A sum of squares for the transverse-field Ising model on a graph of five sites and six bonds

Each site has a spin ½ with Pauli matrices X, Y, Z, and a string is a product of these. Enclose the lowest eigenvalue E₀ of
  H = 3Z₁Z₂ + 3Z₁Z₃ − Z₂Z₃ + 2Z₂Z₄ + 2Z₃Z₄ − Z₄Z₅ − 2X₁ − X₂ − X₃ − 2X₄ − X₅

Bounds are rounded outwards (lower ones down, upper ones up). Unless stated otherwise, percentages come from the rounded numbers as printed.

Giving each term its own lowest eigenvalue, E₀ ≥ −19. The aim is to write the energy as a constant plus squares A†A, whose means cannot be negative. H is unchanged by the site permutation (2 3). Average the ground state over the group that this generates, and write ≃ between operators that then have equal means. Then H ≃ 6Z₁Z₂ − Z₂Z₃ + 4Z₂Z₄ − Z₄Z₅ − 2X₁ − 2X₂ − 2X₄ − X₅. In A†A, two strings with real coefficients leave a cross term only if they commute, and a relative factor i reverses that. Take
  A₁ = 8 + 6Z₃Z₄ − Z₄Z₅ − 3X₄ + iY₂Z₃ + iY₂Z₄ − iY₃Z₄
    A₁†A₁ = 113 + 98Z₃Z₄ − 16Z₄Z₅ − 48X₄ − 12Z₃Z₅ − 12X₃ − 6Y₂Y₄ + 6Y₃Y₄ − 2Y₂Y₃ ≃ 113 + 98Z₂Z₄ − 16Z₄Z₅ − 48X₄ − 12Z₂Z₅ − 12X₂ − 2Y₂Y₃
  A₂ = 5 − Z₄Z₅ − 4X₅ + 2Z₂Z₅
    A₂² = 46 − 10Z₄Z₅ − 40X₅ + 20Z₂Z₅ − 4Z₂Z₄
  A₃ = X₃ + 3iY₁Z₂ − 3iY₁Z₃ + iY₂Z₃
    A₃†A₃ = 20 − 6Y₁Y₃ + 2Y₂Y₃ − 18Z₂Z₃ − 6Y₁Y₂ ≃ 20 − 12Y₁Y₂ + 2Y₂Y₃ − 18Z₂Z₃
  A₄ = 8Z₁ + 9Z₂ − 3iY₁ − 2iY₂
    A₄†A₄ = 158 + 144Z₁Z₂ − 48X₁ − 36X₂ + 12Y₁Y₂
Let W = 5A₁†A₁ + 3A₂² + 5A₃†A₃ + 5A₄†A₄, and compare it with the energy term by term:
operator | coefficient in W | in 120H
Z₁Z₂ | 5·144 = 720 | 720
Z₂Z₃ | 5·(−18) = −90 | −120
Z₂Z₄ | 5·98 + 3·(−4) = 478 | 480
Z₄Z₅ | 5·(−16) + 3·(−10) = −110 | −120
X₁ | 5·(−48) = −240 | −240
X₂ | 5·(−12) + 5·(−36) = −240 | −240
X₄ | 5·(−48) = −240 | −240
X₅ | 3·(−40) = −120 | −120
Z₂Z₅ | 5·(−12) + 3·20 = 0 | 0
Y₂Y₃ | 5·(−2) + 5·2 = 0 | 0
Y₁Y₂ | 5·(−12) + 5·12 = 0 | 0
1 | 5·113 + 3·46 + 5·20 + 5·158 = 1593 | 0
So 120H ≃ W − 1593 − 30Z₂Z₃ + 2Z₂Z₄ − 10Z₄Z₅. As ⟨W⟩ ≥ 0 and no string's mean exceeds 1 in size, E₀ ≥ (−1593 − 30 − 2 − 10)/120 = −109/8 = −13.625.

For an upper bound, take these blocks side by side (unnormalized, with Z = 1 on ↑):
  |↑⟩ + 6|↓⟩ on site 1, with ⟨X₁⟩ = 12/37, ⟨Z₁⟩ = −35/37
  7|↑⟩ + |↓⟩ on site 2, with ⟨X₂⟩ = 7/25, ⟨Z₂⟩ = 24/25
  7|↑⟩ + |↓⟩ on site 3, with ⟨X₃⟩ = 7/25, ⟨Z₃⟩ = 24/25
  |↑⟩ + 5|↓⟩ on site 4, with ⟨X₄⟩ = 5/13, ⟨Z₄⟩ = −12/13
  |↑⟩ + 2|↓⟩ on site 5, with ⟨X₅⟩ = 4/5, ⟨Z₅⟩ = −3/5
A term's mean is the product of its parts' means in the blocks. This gives ⟨H⟩ = 3·(−35/37)·(24/25) + 3·(−35/37)·(24/25) − (24/25)·(24/25) + 2·(24/25)·(−12/13) + 2·(24/25)·(−12/13) − (−12/13)·(−3/5) − 2·(12/37) − 7/25 − 7/25 − 2·(5/13) − 4/5 ≤ −13.2465.

Hence −13.625 ≤ E₀ ≤ −13.2465, a gap of 2.9% of the trial energy's depth below the spectrum's mean (at 0). Numerically (uncertified) E₀ ≈ −13.3769, so the lower bound has 66% of the slack. Of the unrounded lower bound's slack in the ground state, in shares rounded to add up, the squares in turn hold 20%, 4%, 24%, 34%, and the leftover terms 18%.